# Turning a rounded numerical certificate into a proof: the out-of-plane π electrons of molecular silicon dioxide with its O1–Si–O3 angle at 160°

Molecular silicon dioxide (O₂Si, SMILES O=[Si]=O, with its heavy atoms numbered from the left), with its O1–Si–O3 angle set to 160°. Bond lengths in Å: O1–Si, Si–O3 1.49. We keep 4 electrons in 3 delocalized RHF/6-31G* orbitals, named by their main parts, and freeze the other 26. Filled in the mean field: 1 = p(O1) + p(Si) + p(O3), 2 = p(O1) − p(O3). Empty: 3 = p(O1) − p(Si) + p(O3).

H = Σ h_pq E_pq + ½ Σ (pq|rs) (E_pq E_rs − δ_qr E_ps), where E_pq = a†_p↑ a_q↑ + a†_p↓ a_q↓. It is defined by these rounded integrals, in units of 10 millihartree, with h_pq = h_qp and (pq|rs) = (qp|rs) = (rs|pq). Any others are zero.
h11 = −158, h22 = −158, h33 = −112, h13 = −10
(11|11) = 41, (11|22) = 43, (11|33) = 36, (22|22) = 45, (22|33) = 35, (33|33) = 37
(12|12) = 23, (13|13) = 7, (23|23) = 7
(11|13) = 6, (22|13) = 8
(12|23) = 12

Proved bounds are rounded outwards, and the gaps between them come from the printed numbers. Means, estimates and other approximate numbers below are rounded one at a time, so a list of them can miss its exact total in the last digit, and one that shows as zero may just be small.

Let E be the lowest energy of 4 electrons with total spin 0. A numerical solver can find a sum of squares that nearly equals H − L, but its output is inexact, so it proves nothing as it stands. The aim is to repair it while giving up as little of L as possible. We keep very few digits here, so that the cost of each step shows.

## A trial state

H is small enough to diagonalize numerically, so we use the ground state and its energy to choose a short trial state, allowing up to nine configurations and 30 determinants in all. For an upper bound, mix these configurations, where |↑2↓⟩ means a†_1↑ a†_2↑ a†_2↓ a†_3↓ acting on the vacuum, and so on:
φ1 = |220⟩
φ2 = |202⟩
φ3 = |022⟩
φ4 = |↑2↓⟩ − |↓2↑⟩
The determinant |220⟩ has the energy −2·158 − 2·158 + 41 + 45 + 4·43 − 2·23 = −420. By the Slater–Condon rules, the lower triangle of ⟨φi|H + 420|φj⟩ is
φ1: 0
φ2: 7, 88
φ3: 7, 23, 88
φ4: 0, −24, −12, 96
Take ψ = 50 φ1 − 3 φ2 − 3 φ3 − φ4. Then ⟨ψ|H + 420|ψ⟩ = −2322 and ⟨ψ|ψ⟩ = 2520, so E ≤ −420 − 2322/2520 ≤ −420.92.

## The solver's answer

Let e_pqrs = E_pq E_rs − δ_qr E_ps, n_p = E_pp and T_pq = E_pq + E_qp, with numbers in place of subscripts, as in e1123, let N count the electrons, and let S² be the square of their total spin. P_pp = a_p↓ a_p↑ and P_pq = a_q↓ a_p↑ + a_p↓ a_q↑ remove singlet pairs. R_pq = (√2 a_q↑ a_p↑, a_q↓ a_p↑ + a_q↑ a_p↓, √2 a_q↓ a_p↓) removes a triplet pair. Products of vectors are summed over their components. We give the solver a small penalty, refined over three runs, that favours using fewer operators. Here we let the solver use only the P and R and their adjoints. The solver says that H − L ≈ Σ G_XY X†Y + Z, with L = −420.94, where
Z = (N − 4)(−30.9 + 4.6 n1 + 6.9 n2 + 12.8 n3 − 3.2 T13) + 15.4 S²
vanishes on the states in question. G should be positive semidefinite, which would make the first part a sum of squares. It has these blocks, shown by their lower triangles.

Block 1:
P11: 0.2
P22: 0.2, 0.2
P33: 2.3, 2.3, 34
P13: 0.2, 0.2, 3, 0.3

Block 2:
P11†: 54.8
P22†: 22.8, 54.3
P33†: 4.7, 4.7, 0.6
P13†: 9, 11.8, 0.2, 24.1

Block 3:
P12†: 38.8
P23†: 11.6, 22.8

Block 4:
R12†: 0.4
R23†: 0.4, 0.3

Block 5:
R13†: 2

## What is wrong with it

First, the identity isn't exact. To find the error ε = H − L − Z − Σ G X†Y, put everything in normal order, using
P_pr†P_qs = e_pqrs + e_psrq, halved for each P with two equal indices
R_pr†R_qs = e_pqrs − e_psrq
The adjoints of P and R give the same two-electron terms, along with one-electron terms and constants from their commutators. An operator and its adjoint have the same mean in a real state, so we count them together. For example, here are a few coefficients in H, less those in Z and in each block that has them:
e1111: 20.5 + 6.95 − 0.1 − 27.4 = −0.05
e1133: 36 − 9.7 − 0.3 − 24.1 − 2 = −0.1
e2233: 35 − 12 − 22.8 − 0.3 = −0.1
e2332: 7 + 15.4 − 22.8 + 0.3 = −0.1
e3333: 18.5 − 1.25 − 17 − 0.3 = −0.05
Altogether,
ε = 0.04 + 0.05 E11 + 0.05 E22 + 0.15 E33 − 0.05 e1111 − 0.1 e1133 − 0.1 e2222 − 0.1 e2233 − 0.1 e2332 − 0.05 e3333

Second, an optimal G has eigenvalues at zero, and rounding pushes some of them below it. The blocks' lowest eigenvalues, rounded down and checked exactly, are 0, −0.025, 16.708, −0.054 and 2.

## The crudest repair

The mean of each E is at most 2 in size, and that of each e at most 4. Adding up the sizes of the coefficients gives ε ≥ 0.04 − 2·0.25 − 4·0.5 = −2.46. A block whose lowest eigenvalue is −η is at least −η Σ X†X, and each X†X is at most its largest eigenvalue:
block 2: Σ X†X ≤ 1 + 1 + 1 + 2 = 5
block 4: Σ X†X ≤ 6 + 6 = 12
So E ≥ −420.94 − 2.46 − 5·0.025 − 12·0.054 = −424.173.

## Using the number of pairs

That allows every term of ε to be as bad as the limits of 2 and 4 permit, all at once, although its mean in ψ is only about −0.06. A better way is to treat ε like a Hamiltonian. For a fixed number of particles it is a constant plus a sum over pairs, with its one-particle part shared among each particle's partners. So it is at least that constant, plus the number of singlet pairs times the lowest singlet eigenvalue of that two-particle matrix, and the same for triplets. Here the electrons form 3 singlet and 3 triplet pairs, and the 2 holes 1 and 0. With the eigenvalues rounded down,
by electrons, ε ≥ 0.04 − 3·0.167 − 3·0.034 = −0.563
by holes, ε ≥ −0.46 + 0.3 = −0.16

The same method applies to the sum of the terms −η Σ X†X, whose mean in ψ is about −0.03. By electrons, it is at least −0.773 + 3·0.091 + 3·0.079 = −0.263. By holes, it is at least −0.05. So E ≥ −420.94 − 0.16 − 0.05 = −421.15.

## Letting the pair blocks absorb the errors

An error only matters in the directions where G is nearly zero. Elsewhere G can absorb it for nothing. The blocks of P and R are themselves a two-particle matrix for electrons, and those of their adjoints are one for holes. So add ε, and the terms −η Σ X†X of all the other blocks, to one of these before taking its lowest eigenvalues.
With block 1, by electrons, the sum is at least −0.733 + 3·0.045 + 3·0.108 = −0.274.
With blocks 2, 3, 4 and 5, by holes, the sum is at least −0.46 + 0.374 = −0.086.
So E ≥ −420.94 − 0.086 = −421.026.

## What each repair costs

| repair | loss from L, in millihartree |
| --- | --- |
| adding up the sizes | 32.3 |
| counting pairs | 2.10 |
| absorbing the errors | 0.860 |

## Result

So, rounding outwards, −421.03 ≤ E ≤ −420.92 is proved for this Hamiltonian. The window is 0.11 wide (about 1.1 millihartree). Diagonalizing in floating point gives E ≈ −420.93, which isn't part of the proof.

# The same method for one Cl–O σ bond and two lone pairs of methyl hypochlorite

Methyl hypochlorite (CH₃ClO, SMILES COCl). Its heavy atoms lie in the xy plane. Bond lengths in Å: O–Cl 1.71. We keep 6 electrons in 4 atom-centred combinations of RHF/6-31G* orbitals, and freeze the other 28. They are 1 = p(Cl), 2 = pz(Cl), 3 = sp(O→Cl), 4 = sp(Cl→O). Only the Coulomb integrals (pp|qq) and the larger exchange integrals (pq|pq) are kept, and the mean field of the others is included in h.

H = Σ h_pq E_pq + ½ Σ (pq|rs) (E_pq E_rs − δ_qr E_ps), where E_pq = a†_p↑ a_q↑ + a†_p↓ a_q↓. It is defined by these rounded integrals, in units of 5 millihartree, with h_pq = h_qp and (pq|rs) = (qp|rs) = (rs|pq). Any others are zero.
h11 = −542, h22 = −542, h33 = −502, h44 = −579, h34 = −58
(11|11) = 107, (11|22) = 95, (11|33) = 63, (11|44) = 99, (22|22) = 107, (22|33) = 63, (22|44) = 99, (33|33) = 184, (33|44) = 84, (44|44) = 122
(12|12) = 6, (14|14) = 7, (24|24) = 7

Let E be the lowest energy of 6 electrons with total spin 0.

## A trial state

H is small enough to diagonalize numerically, so we use the ground state and its energy to choose a short trial state, allowing up to nine configurations and 30 determinants in all. For an upper bound, mix these configurations, where |22↑↓⟩ means a†_1↑ a†_1↓ a†_2↑ a†_2↓ a†_3↑ a†_4↓ acting on the vacuum, and so on:
φ1 = |22↑↓⟩ − |22↓↑⟩
φ2 = |2220⟩
φ3 = |2202⟩
φ4 = |2022⟩ + |0222⟩
The determinant |22↑↓⟩ has the energy −2·542 − 2·542 − 502 − 579 + 107 + 107 + 4·95 + 2·63 + 2·99 + 2·63 + 2·99 + 84 − 2·6 − 7 − 7 = −1949. By the Slater–Condon rules, the lower triangle of ⟨φi|H + 1949|φj⟩ is
φ1: 0
φ2: −116, 47
φ3: −116, 0, 91
φ4: 0, 14, 0, 184
Take ψ = 50 φ1 + 43 φ2 + 32 φ3 − 2 φ4. Then ⟨ψ|H + 1949|ψ⟩ = −691585 and ⟨ψ|ψ⟩ = 7881, so E ≤ −1949 − 691585/7881 ≤ −2036.75.

## The solver's answer

S_pq = ½ a_p† σ a_q, with σ the Pauli matrices, is a spin vector. The solver says that H − L ≈ Σ G_XY X†Y + Z, with L = −2036.76, where
Z = (N − 6)(−302 + 46 n1 + 46 n2 + 58.1 n3 + 50.5 n4 − 2.4 T34) − 5.9 S²
vanishes on the states in question. G should be positive semidefinite, which would make the first part a sum of squares. It has these blocks, shown by their lower triangles.

Block 1:
P11†: 6.2
P22†: 6.2, 6.2
P33†: 9, 9, 13.1
P44†: 6.3, 6.3, 9.2, 6.4
P34†: 5.4, 5.4, 7.9, 5.5, 4.8

Block 2:
R34†: 30.6

Block 3:
n1: 0
n2: 0, 0
n3: 0.3, 0.3, 22.9
E34: −0.3, −0.3, −20.4, 18.1
E43: 0.2, 0.2, 15.2, −13.5, 10.1
n4: −0.3, −0.3, −24.1, 21.4, −16, 25.3

Block 4:
E12: 0.1
E21: −0.1, 0.1

Block 5:
E13: 16.4
E14: −1.5, 0.1
E31: −0.9, 0.1, 0
E41: −1.1, 0.1, 0.1, 0.1

Block 6:
E23: 16.4
E24: −1.5, 0.1
E32: −0.9, 0.1, 0
E42: −1.1, 0.1, 0.1, 0.1

Block 7:
S11: 0
S22: 0, 0
S33: 0, 0, 0.1
S34: −0.9, −0.9, 1.1, 21.6
S43: 0.5, 0.5, −0.6, −11.9, 6.6
S44: −1.1, −1.1, 1.2, 25.4, −14, 29.9

Block 8:
S13: 89.2
S14: −5.1, 0.3
S31: 4.8, −0.3, 0.3
S41: 6.1, −0.3, 0.3, 0.4

Block 9:
S23: 89.2
S24: −5.1, 0.3
S32: 4.8, −0.3, 0.3
S42: 6.1, −0.3, 0.3, 0.4

## What is wrong with it

First, the identity isn't exact. To find the error ε = H − L − Z − Σ G X†Y, put everything in normal order, using
P_pr†P_qs = e_pqrs + e_psrq, halved for each P with two equal indices
R_pr†R_qs = e_pqrs − e_psrq
E_qp†E_rs = e_pqrs + δ_qr E_ps
S_qp†S_rs = ¾ δ_qr E_ps − ¼ e_pqrs − ½ e_psrq
For example, here are a few coefficients in H, less those in Z and in each block that has them:
e1144: 99 − 99.45 + 0.6 − 0.55 + 0.35 = −0.05
e1441: 7 − 5.9 − 0.2 − 1.1 + 0.175 = −0.025
e2244: 99 − 99.45 + 0.6 − 0.55 + 0.35 = −0.05
e2442: 7 − 5.9 − 0.2 − 1.1 + 0.175 = −0.025
e3344: 84 − 111.55 − 4.8 − 30.6 + 48.2 + 14.7 = −0.05
Altogether,
ε = −0.34 − 0.1 E11 − 0.1 E22 + 0.25 E34 + 0.25 E44 − 0.025 e1111 + 0.05 e1122 + 0.1 e1133 − 0.05 e1144 − 0.1 e1221 − 0.1 e1314 + 0.075 e1331 + 0.05 e1414 − 0.025 e1441 − 0.025 e2222 + 0.1 e2233 − 0.05 e2244 − 0.1 e2324 + 0.075 e2332 + 0.05 e2424 − 0.025 e2442 + 0.1 e3333 + 0.15 e3334 − 0.05 e3344 − 0.05 e3434 − 0.05 e3443 + 0.1 e3444

Second, an optimal G has eigenvalues at zero, and rounding pushes some of them below it. The blocks' lowest eigenvalues, rounded down and checked exactly, are −0.047, 30.6, −0.065, 0, −0.074, −0.074, −0.106, −0.055 and −0.055.

## The crudest repair

Adding up the sizes of the coefficients gives ε ≥ −0.34 − 2·0.7 − 4·1.5 = −7.74. A block whose lowest eigenvalue is −η is at least −η Σ X†X, and each X†X is at most its largest eigenvalue:
block 1: Σ X†X ≤ 1 + 1 + 1 + 1 + 2 = 6
block 3: Σ X†X ≤ 4 + 4 + 4 + 2 + 2 + 4 = 20
block 5: Σ X†X ≤ 2 + 2 + 2 + 2 = 8
block 6: Σ X†X ≤ 2 + 2 + 2 + 2 = 8
block 7: Σ X†X ≤ 0.75 + 0.75 + 0.75 + 1.5 + 1.5 + 0.75 = 6
block 8: Σ X†X ≤ 1.5 + 1.5 + 1.5 + 1.5 = 6
block 9: Σ X†X ≤ 1.5 + 1.5 + 1.5 + 1.5 = 6
So E ≥ −2036.76 − 7.74 − 6·0.047 − 20·0.065 − 8·0.074 − 8·0.074 − 6·0.106 − 6·0.055 − 6·0.055 = −2048.562.

## Using the number of pairs

That allows every term of ε to be as bad as the limits of 2 and 4 permit, all at once, although its mean in ψ is only about 0.25. A better way is to treat ε like a Hamiltonian. Here the electrons form 6 singlet and 9 triplet pairs, and the 2 holes 1 and 0. With the eigenvalues rounded down,
by electrons, ε ≥ −0.34 − 6·0.248 − 9·0.02 = −2.008
by holes, ε ≥ 0.36 − 0.898 = −0.538

The same method applies to the sum of the terms −η Σ X†X, whose mean in ψ is about −1.61. By electrons, it is at least −0.282 − 6·0.236 − 9·0.132 = −2.886. By holes, it is at least −1.04 − 0.584 = −1.624. So E ≥ −2036.76 − 0.538 − 1.624 = −2038.922.

## Letting the pair blocks absorb the errors

The blocks of P and R are themselves a two-particle matrix for electrons, and those of their adjoints are one for holes. So add ε, and the terms −η Σ X†X of all the other blocks, to one of these before taking its lowest eigenvalues.
With blocks 1 and 2, by holes, the sum is at least −0.68 − 0.97 = −1.65.
So E ≥ −2036.76 − 1.65 = −2038.41.

## Raising only the cheap diagonal entries

Adding η to every diagonal entry of a block costs η times the mean of Σ X†X. It may be cheaper to raise only the entries that its negative directions need, and among those to prefer an X†X with a small mean in ψ.
In block 3 the means are about 4.00, 4.00, 1.58, 1.53, 1.74 and 1.16. Adding 0.04 for n1, 0.04 for n2, 0.03 for n3, 0.16 for E34, 0.03 for E43 and 0.07 for n4 makes it positive.
In block 5 the means are about 0.00, 0.00, 0.89 and 1.10. Adding 0.09 for E14, 0.1 for E31 and 0.02 for E41 makes it positive.
In block 6 the means are about 0.00, 0.00, 0.89 and 1.10. Adding 0.09 for E24, 0.1 for E32 and 0.02 for E42 makes it positive.
In block 7 the means are about 0.00, 0.00, 0.48, 0.19, 0.35 and 0.48. Adding 0.12 for S11, 0.12 for S22, 0.06 for S33 and 0.06 for S34 makes it positive.
In block 8 the means are about 0.00, 0.00, 0.67 and 0.83. Adding 0.09 for S14 and 0.05 for S41 makes it positive.
In block 9 the means are about 0.00, 0.00, 0.67 and 0.83. Adding 0.09 for S24 and 0.05 for S42 makes it positive.
With these in place of the terms in η, the sum by holes is at least −0.36 − 1.001 = −1.361. So E ≥ −2036.76 − 1.361 = −2038.121.

## Writing out the squares instead

Another way to make a block positive is to write it as explicit squares. Complete the square on its largest diagonal entry, round the coefficients, and repeat until only rounding errors are left. Squares are positive however they are rounded, and what is left of the block joins ε.
block 3: 25.3|n4 − 0.01 n1 − 0.01 n2 − 0.95 n3 + 0.85 E34 − 0.63 E43|²
block 5: 16.4|E13 − 0.09 E14 − 0.05 E31 − 0.07 E41|²
block 6: 16.4|E23 − 0.09 E24 − 0.05 E32 − 0.07 E42|²
block 7: 29.9|S44 − 0.04 S11 − 0.04 S22 + 0.04 S33 + 0.85 S34 − 0.47 S43|²
block 8: 89.2|S13 − 0.06 S14 + 0.05 S31 + 0.07 S41|²
block 9: 89.2|S23 − 0.06 S24 + 0.05 S32 + 0.07 S42|²
With no terms in η, the sum by holes is then at least 0.26892 − 1.465 = −1.19608. So E ≥ −2036.76 − 1.19608 = −2037.95608.

## What each repair costs

| repair | loss from L, in millihartree |
| --- | --- |
| adding up the sizes | 59.0 |
| counting pairs | 10.8 |
| absorbing the errors | 8.25 |
| raising only the cheap entries | 6.81 |
| writing out the squares | 5.98 |

## Result

So, rounding outwards, −2037.96 ≤ E ≤ −2036.75 is proved for this Hamiltonian. The window is 1.21 wide (about 6.0 millihartree). Diagonalizing in floating point gives E ≈ −2036.76, which isn't part of the proof.

# The same method for one Cl–O σ bond and two lone pairs of methyl hypochlorite with its O–Cl bond stretched to 1.95 Å

Methyl hypochlorite (CH₃ClO, SMILES COCl), with its O–Cl bond stretched from 1.71 to 1.95 Å. Its heavy atoms lie in the xy plane. We keep 6 electrons in 4 atom-centred combinations of RHF/6-31G* orbitals, and freeze the other 28. They are 1 = p(Cl), 2 = pz(Cl), 3 = p(O→Cl), 4 = p(Cl→O). Only the Coulomb integrals (pp|qq) and the larger exchange integrals (pq|pq) are kept, and the mean field of the others is included in h.

H = Σ h_pq E_pq + ½ Σ (pq|rs) (E_pq E_rs − δ_qr E_ps), where E_pq = a†_p↑ a_q↑ + a†_p↓ a_q↓. It is defined by these rounded integrals, in units of 5 millihartree, with h_pq = h_qp and (pq|rs) = (qp|rs) = (rs|pq). Any others are zero.
h11 = −533, h22 = −532, h33 = −431, h44 = −555, h34 = −37
(11|11) = 106, (11|22) = 95, (11|33) = 55, (11|44) = 97, (22|22) = 107, (22|33) = 55, (22|44) = 97, (33|33) = 170, (33|44) = 71, (44|44) = 115
(12|12) = 6, (14|14) = 7, (24|24) = 7

Let E be the lowest energy of 6 electrons with total spin 0.

## A trial state

H is small enough to diagonalize numerically, so we use the ground state and its energy to choose a short trial state, allowing up to nine configurations and 30 determinants in all. For an upper bound, mix these configurations, where |22↑↓⟩ means a†_1↑ a†_1↓ a†_2↑ a†_2↓ a†_3↑ a†_4↓ acting on the vacuum, and so on:
φ1 = |22↑↓⟩ − |22↓↑⟩
φ2 = |2220⟩
φ3 = |2202⟩
φ4 = |2022⟩
The determinant |22↑↓⟩ has the energy −2·533 − 2·532 − 431 − 555 + 106 + 107 + 4·95 + 2·55 + 2·97 + 2·55 + 2·97 + 71 − 2·6 − 7 − 7 = −1870. By the Slater–Condon rules, the lower triangle of ⟨φi|H + 1870|φj⟩ is
φ1: 0
φ2: −74, 69
φ3: −74, 0, 74
φ4: 0, 7, 0, 101
Take ψ = 50 φ1 + 32 φ2 + 31 φ3 − 2 φ4. Then ⟨ψ|H + 1870|ψ⟩ = −324922 and ⟨ψ|ψ⟩ = 6989, so E ≤ −1870 − 324922/6989 ≤ −1916.49.

## The solver's answer

The solver says that H − L ≈ Σ G_XY X†Y + Z, with L = −1916.55, where
Z = (N − 6)(−293.8 + 45.8 n1 + 45.5 n2 + 48.3 n3 + 44.5 n4 − 1.6 T34) − 6.3 S²
vanishes on the states in question. G should be positive semidefinite, which would make the first part a sum of squares. It has these blocks, shown by their lower triangles.

Block 1:
P11†: 6
P22†: 6, 6.1
P33†: 4, 4, 2.6
P44†: 6.7, 6.7, 4.5, 7.5
P34†: 3.2, 3.2, 2.1, 3.6, 1.7

Block 2:
R12†: 0.1

Block 3:
R34†: 21.1

Block 4:
n1: 0.2
n2: 0.2, 0.3
n3: −2.6, −2.9, 30.7
E34: 1.4, 1.5, −16.3, 8.6
E43: −1.3, −1.4, 15.5, −8.2, 7.9
n4: 1.7, 1.9, −19.9, 10.5, −10.1, 12.9

Block 5:
E13: 12.3
E14: −0.8, 0.1
E31: −0.3, 0, 0
E41: −0.6, 0, 0, 0

Block 6:
E23: 11.8
E24: −0.9, 0.1
E32: −0.3, 0, 0
E42: −0.6, 0, 0, 0

Block 7:
S11: 1
S22: 0.2, 0.1
S33: 0, 0, 0.1
S34: −0.7, −0.7, −0.9, 11.3
S43: 0.5, 0.5, 0.6, −8, 5.7
S44: −0.7, −0.7, −0.9, 11.2, −7.9, 11.1

Block 8:
S13: 74.3
S14: −3.1, 0.1
S31: 2.2, −0.1, 0.1
S41: 3.6, −0.1, 0.1, 0.2

Block 9:
S23: 72.4
S24: −3.1, 0.1
S32: 2.2, −0.1, 0.1
S42: 3.6, −0.2, 0.1, 0.2

## What is wrong with it

First, the identity isn't exact.
For example, here are a few coefficients in H, less those in Z and in each block that has them:
e1122: 95 − 94.45 − 0.1 − 0.4 + 0.1 = 0.15
e1441: 7 − 6.3 − 0.1 − 0.7 + 0.075 = −0.025
e2442: 7 − 6.3 − 0.1 − 0.7 + 0.075 = −0.025
e3443: −6.3 − 1.7 + 21.1 − 16.5 + 3.35 = −0.05
e4444: 57.5 − 49.225 − 3.75 − 12.9 + 8.325 = −0.05
Altogether,
ε = 0.95 − 0.35 E11 − 0.175 E22 − 0.45 E33 + 0.1 E34 − 0.125 E44 + 0.025 e1111 + 0.15 e1122 + 0.15 e1133 − 0.1 e1134 − 0.05 e1144 − 0.1 e1313 + 0.05 e1314 − 0.1 e1341 + 0.15 e1414 − 0.025 e1441 + 0.1 e2233 − 0.1 e2234 − 0.15 e2244 − 0.1 e2323 + 0.05 e2324 + 0.025 e2332 + 0.1 e2342 − 0.025 e2442 + 0.05 e3333 + 0.15 e3334 + 0.1 e3344 − 0.1 e3434 − 0.05 e3443 + 0.15 e3444 − 0.05 e4444

Second, an optimal G has eigenvalues at zero, and rounding pushes some of them below it. The blocks' lowest eigenvalues, rounded down and checked exactly, are −0.092, 0.1, 21.1, −0.089, −0.055, −0.065, −0.028, −0.06 and −0.061.

## The crudest repair

Adding up the sizes of the coefficients gives ε ≥ 0.95 − 2·1.2 − 4·2.2 = −10.25. A block whose lowest eigenvalue is −η is at least −η Σ X†X, and each X†X is at most its largest eigenvalue:
block 1: Σ X†X ≤ 1 + 1 + 1 + 1 + 2 = 6
block 4: Σ X†X ≤ 4 + 4 + 4 + 2 + 2 + 4 = 20
block 5: Σ X†X ≤ 2 + 2 + 2 + 2 = 8
block 6: Σ X†X ≤ 2 + 2 + 2 + 2 = 8
block 7: Σ X†X ≤ 0.75 + 0.75 + 0.75 + 1.5 + 1.5 + 0.75 = 6
block 8: Σ X†X ≤ 1.5 + 1.5 + 1.5 + 1.5 = 6
block 9: Σ X†X ≤ 1.5 + 1.5 + 1.5 + 1.5 = 6
So E ≥ −1916.55 − 10.25 − 6·0.092 − 20·0.089 − 8·0.055 − 8·0.065 − 6·0.028 − 6·0.06 − 6·0.061 = −1930.986.

## Using the number of pairs

That allows every term of ε to be as bad as the limits of 2 and 4 permit, all at once, although its mean in ψ is only about −0.02. A better way is to treat ε like a Hamiltonian. Here the electrons form 6 singlet and 9 triplet pairs, and the 2 holes 1 and 0. With the eigenvalues rounded down,
by electrons, ε ≥ 0.95 − 6·0.35 − 9·0.23 = −3.22
by holes, ε ≥ 0.15 − 0.721 = −0.571

The same method applies to the sum of the terms −η Σ X†X, whose mean in ψ is about −1.87. By electrons, it is at least −0.552 − 6·0.419 − 9·0.092 = −3.894. By holes, it is at least −1.424 − 0.47 = −1.894. So E ≥ −1916.55 − 0.571 − 1.894 = −1919.015.

## Letting the pair blocks absorb the errors

The blocks of P and R are themselves a two-particle matrix for electrons, and those of their adjoints are one for holes. So add ε, and the terms −η Σ X†X of all the other blocks, to one of these before taking its lowest eigenvalues.
With blocks 1, 2 and 3, by holes, the sum is at least −1.274 − 0.855 = −2.129.
So E ≥ −1916.55 − 2.129 = −1918.679.

## Raising only the cheap diagonal entries

In block 4 the means are about 4.00, 4.00, 1.30, 1.71, 1.72 and 1.27. Adding 0.09 for n1, 0.08 for n2, 0.02 for n3, 0.09 for E34, 0.09 for E43 and 0.13 for n4 makes it positive.
In block 5 the means are about 0.00, 0.00, 0.99 and 1.01. Adding 0.12 for E14, 0.03 for E31 and 0.06 for E41 makes it positive.
In block 6 the means are about 0.00, 0.00, 0.99 and 1.01. Adding 0.16 for E24, 0.04 for E32 and 0.07 for E42 makes it positive.
In block 7 the means are about 0.00, 0.00, 0.54, 0.21, 0.22 and 0.54. Adding 0.07 for S22, 0.03 for S33, 0.02 for S34 and 0.01 for S43 makes it positive.
In block 8 the means are about 0.00, 0.00, 0.74 and 0.76. Adding 0.13 for S14 makes it positive.
In block 9 the means are about 0.00, 0.00, 0.74 and 0.76. Adding 0.16 for S24 and 0.01 for S42 makes it positive.
With these in place of the terms in η, the sum by holes is at least −1.13 − 0.831 = −1.961. So E ≥ −1916.55 − 1.961 = −1918.511.

## Writing out the squares instead

block 4: 30.7|n3 − 0.08 n1 − 0.09 n2 − 0.53 E34 + 0.5 E43 − 0.65 n4|² + 0.23|E43 − 0.32 n1 − 0.08 n2 − 0.29 E34 − 0.54 n4|²
block 5: 12.3|E13 − 0.07 E14 − 0.02 E31 − 0.05 E41|²
block 6: 11.8|E23 − 0.08 E24 − 0.03 E32 − 0.05 E42|²
block 7: 11.3|S34 − 0.06 S11 − 0.06 S22 − 0.08 S33 − 0.71 S43 + 0.99 S44|² + 0.96|S11 + 0.17 S22 − 0.06 S33 + 0.02 S43 − 0.03 S44|²
block 8: 74.3|S13 − 0.04 S14 + 0.03 S31 + 0.05 S41|²
block 9: 72.4|S23 − 0.04 S24 + 0.03 S32 + 0.05 S42|²
With no terms in η, the sum by holes is then at least −1.041632 − 0.288 = −1.329632. So E ≥ −1916.55 − 1.329632 = −1917.879632.

## What each repair costs

| repair | loss from L, in millihartree |
| --- | --- |
| adding up the sizes | 72.2 |
| counting pairs | 12.3 |
| absorbing the errors | 10.6 |
| raising only the cheap entries | 9.81 |
| writing out the squares | 6.65 |

## Result

So, rounding outwards, −1917.88 ≤ E ≤ −1916.49 is proved for this Hamiltonian. The window is 1.39 wide (about 6.9 millihartree). Diagonalizing in floating point gives E ≈ −1916.54, which isn't part of the proof.

# The same method for one Cl–O σ bond and two lone pairs of methyl hypochlorite with its O–Cl bond stretched to 2.75 Å

Methyl hypochlorite (CH₃ClO, SMILES COCl), with its O–Cl bond stretched from 1.71 to 2.75 Å. Its heavy atoms lie in the xy plane. We keep 6 electrons in 4 atom-centred combinations of RHF/6-31G* orbitals, and freeze the other 28. They are 1 = p(Cl), 2 = pz(Cl), 3 = p(O→Cl), 4 = p(Cl→O). Only the Coulomb integrals (pp|qq) and the larger exchange integrals (pq|pq) are kept, and the mean field of the others is included in h.

H = Σ h_pq E_pq + ½ Σ (pq|rs) (E_pq E_rs − δ_qr E_ps), where E_pq = a†_p↑ a_q↑ + a†_p↓ a_q↓. It is defined by these rounded integrals, in units of 5 millihartree, with h_pq = h_qp and (pq|rs) = (qp|rs) = (rs|pq). Any others are zero.
h11 = −514, h22 = −514, h33 = −304, h44 = −509, h34 = −11
(11|11) = 105, (11|22) = 94, (11|33) = 38, (11|44) = 92, (22|22) = 105, (22|33) = 38, (22|44) = 92, (33|33) = 151, (33|44) = 45, (44|44) = 102
(12|12) = 6, (14|14) = 6, (24|24) = 6

Let E be the lowest energy of 6 electrons with total spin 0.

## A trial state

H is small enough to diagonalize numerically, so we use the ground state and its energy to choose a short trial state, allowing up to nine configurations and 30 determinants in all. For an upper bound, mix these configurations, where |22↑↓⟩ means a†_1↑ a†_1↓ a†_2↑ a†_2↓ a†_3↑ a†_4↓ acting on the vacuum, and so on:
φ1 = |22↑↓⟩ − |22↓↑⟩
φ2 = |2202⟩
φ3 = |2220⟩
The determinant |22↑↓⟩ has the energy −2·514 − 2·514 − 304 − 509 + 105 + 105 + 4·94 + 2·38 + 2·92 + 2·38 + 2·92 + 45 − 2·6 − 6 − 6 = −1742. By the Slater–Condon rules, the lower triangle of ⟨φi|H + 1742|φj⟩ is
φ1: 0
φ2: −22, 56
φ3: −22, 0, 107
Take ψ = 20 φ1 + 7 φ2 + 4 φ3. Then ⟨ψ|H + 1742|ψ⟩ = −5224 and ⟨ψ|ψ⟩ = 865, so E ≤ −1742 − 5224/865 ≤ −1748.03.

## The solver's answer

The solver says that H − L ≈ Σ G_XY X†Y + Z, with L = −1748.06, where
Z = (N − 6)(−288.3 + 43.5 n1 + 43.5 n2 + 27.2 n3 + 42.6 n4 + 0.3 T34) − 5.7 S²
vanishes on the states in question. G should be positive semidefinite, which would make the first part a sum of squares. It has these blocks, shown by their lower triangles.

Block 1:
R34: 1.1

Block 2:
P11†: 6
P22†: 6, 6
P33†: 0.2, 0.2, 0
P44†: 6, 6, 0.2, 5.9
P34†: 0.5, 0.5, 0, 0.5, 0

Block 3:
n1: 2
n2: 2, 2
n3: −9.4, −9.4, 45
E34: 1.1, 1.1, −5.1, 0.6
E43: −1.9, −1.9, 9.3, −1.1, 1.9
n4: 1.5, 1.5, −7.3, 0.8, −1.5, 1.2

Block 4:
E13: 2.4
E14: −0.8, 0.3

Block 5:
E23: 2.4
E24: −0.8, 0.3

Block 6:
S11: 0.4
S22: −0.3, 0.4
S33: −0.3, −0.3, 1.3
S34: 0.1, 0.1, −0.3, 0.1
S43: −1.4, −1.4, 6.2, −1.3, 28.3
S44: 0, 0, 0, 0, 0.1, 0

Block 7:
S13: 33.9
S14: −0.6, 0
S31: 0.1, 0, 0
S41: 0.6, 0, 0, 0

Block 8:
S23: 33.9
S24: −0.6, 0
S32: 0.1, 0, 0
S42: 0.6, 0, 0, 0

## What is wrong with it

First, the identity isn't exact.
For example, here are a few coefficients in H, less those in Z and in each block that has them:
e1111: 52.5 − 47.775 − 3 − 2 + 0.3 = 0.025
e1133: 38 − 73.55 + 18.8 − 0.15 + 16.95 = 0.05
e2222: 52.5 − 47.775 − 3 − 2 + 0.3 = 0.025
e2233: 38 − 73.55 + 18.8 − 0.15 + 16.95 = 0.05
e3344: 45 − 72.65 − 1.1 + 14.6 + 14.2 = 0.05
Altogether,
ε = 0.36 − 0.225 E11 − 0.225 E22 − 0.175 E33 + 0.5 E34 + 0.025 e1111 + 0.05 e1133 − 0.25 e1134 + 0.05 e1144 − 0.05 e1313 − 0.1 e1314 + 0.075 e1331 + 0.025 e2222 + 0.05 e2233 − 0.25 e2234 + 0.05 e2244 − 0.05 e2323 − 0.1 e2324 + 0.075 e2332 − 0.15 e3334 + 0.05 e3344 + 0.05 e3434 − 0.05 e3444 − 0.025 e4444

Second, an optimal G has eigenvalues at zero, and rounding pushes some of them below it. The blocks' lowest eigenvalues, rounded down and checked exactly, are 1.1, −0.068, −0.085, 0.029, 0.029, −0.078, −0.022 and −0.022.

## The crudest repair

Adding up the sizes of the coefficients gives ε ≥ 0.36 − 2·1.125 − 4·1.525 = −7.99. A block whose lowest eigenvalue is −η is at least −η Σ X†X, and each X†X is at most its largest eigenvalue:
block 2: Σ X†X ≤ 1 + 1 + 1 + 1 + 2 = 6
block 3: Σ X†X ≤ 4 + 4 + 4 + 2 + 2 + 4 = 20
block 6: Σ X†X ≤ 0.75 + 0.75 + 0.75 + 1.5 + 1.5 + 0.75 = 6
block 7: Σ X†X ≤ 1.5 + 1.5 + 1.5 + 1.5 = 6
block 8: Σ X†X ≤ 1.5 + 1.5 + 1.5 + 1.5 = 6
So E ≥ −1748.06 − 7.99 − 6·0.068 − 20·0.085 − 6·0.078 − 6·0.022 − 6·0.022 = −1758.89.

## Using the number of pairs

That allows every term of ε to be as bad as the limits of 2 and 4 permit, all at once, although its mean in ψ is only about −0.60. A better way is to treat ε like a Hamiltonian. Here the electrons form 6 singlet and 9 triplet pairs, and the 2 holes 1 and 0. With the eigenvalues rounded down,
by electrons, ε ≥ 0.36 − 6·0.191 − 9·0.144 = −2.082
by holes, ε ≥ −0.14 − 0.899 = −1.039

The same method applies to the sum of the terms −η Σ X†X, whose mean in ψ is about −1.50. By electrons, it is at least −0.408 − 6·0.263 − 9·0.048 = −2.418. By holes, it is at least −1.36 − 0.149 = −1.509. So E ≥ −1748.06 − 1.039 − 1.509 = −1750.608.

## Letting the pair blocks absorb the errors

The blocks of P and R are themselves a two-particle matrix for electrons, and those of their adjoints are one for holes. So add ε, and the terms −η Σ X†X of all the other blocks, to one of these before taking its lowest eigenvalues.
With block 1, by electrons, the sum is at least −0.048 − 6·0.394 − 9·0.191 = −4.131.
With block 2, by holes, the sum is at least −1.5 − 0.824 = −2.324.
So E ≥ −1748.06 − 2.324 = −1750.384.
We try the remaining repairs only by holes.

## Raising only the cheap diagonal entries

In block 3 the means are about 4.00, 4.00, 1.00, 1.96, 1.89 and 1.15. Adding 0.04 for n3, 0.1 for E34, 0.18 for E43 and 0.04 for n4 makes it positive.
In block 6 the means are about 0.00, 0.00, 0.69, 0.08, 0.03 and 0.69. Adding 0.12 for S11, 0.12 for S22, 0.1 for S33, 0.04 for S34 and 0.03 for S44 makes it positive.
In block 7 the means are about 0.00, 0.00, 0.78 and 0.72. Adding 0.05 for S14, 0.01 for S31 and 0.02 for S41 makes it positive.
In block 8 the means are about 0.00, 0.00, 0.78 and 0.72. Adding 0.05 for S24, 0.01 for S32 and 0.02 for S42 makes it positive.
With these in place of the terms in η, the sum by holes is at least −0.46 − 1.189 = −1.649. So E ≥ −1748.06 − 1.649 = −1749.709.

## Writing out the squares instead

block 3: 45|n3 − 0.21 n1 − 0.21 n2 − 0.11 E34 + 0.21 E43 − 0.16 n4|²
block 6: 28.3|S43 − 0.05 S11 − 0.05 S22 + 0.22 S33 − 0.05 S34|² + 0.33|S11 − 1.13 S22 + 0.03 S33 + 0.09 S34|²
block 7: 33.9|S13 − 0.02 S14 + 0.02 S41|²
block 8: 33.9|S23 − 0.02 S24 + 0.02 S42|²
With no terms in η, the sum by holes is then at least 0.108 − 0.484 = −0.376. So E ≥ −1748.06 − 0.376 = −1748.436.

## What each repair costs

| repair | loss from L, in millihartree |
| --- | --- |
| adding up the sizes | 54.2 |
| counting pairs | 12.7 |
| absorbing the errors | 11.6 |
| raising only the cheap entries | 8.25 |
| writing out the squares | 1.88 |

## Result

So, rounding outwards, −1748.44 ≤ E ≤ −1748.03 is proved for this Hamiltonian. The window is 0.41 wide (about 2.0 millihartree). Diagonalizing in floating point gives E ≈ −1748.05, which isn't part of the proof.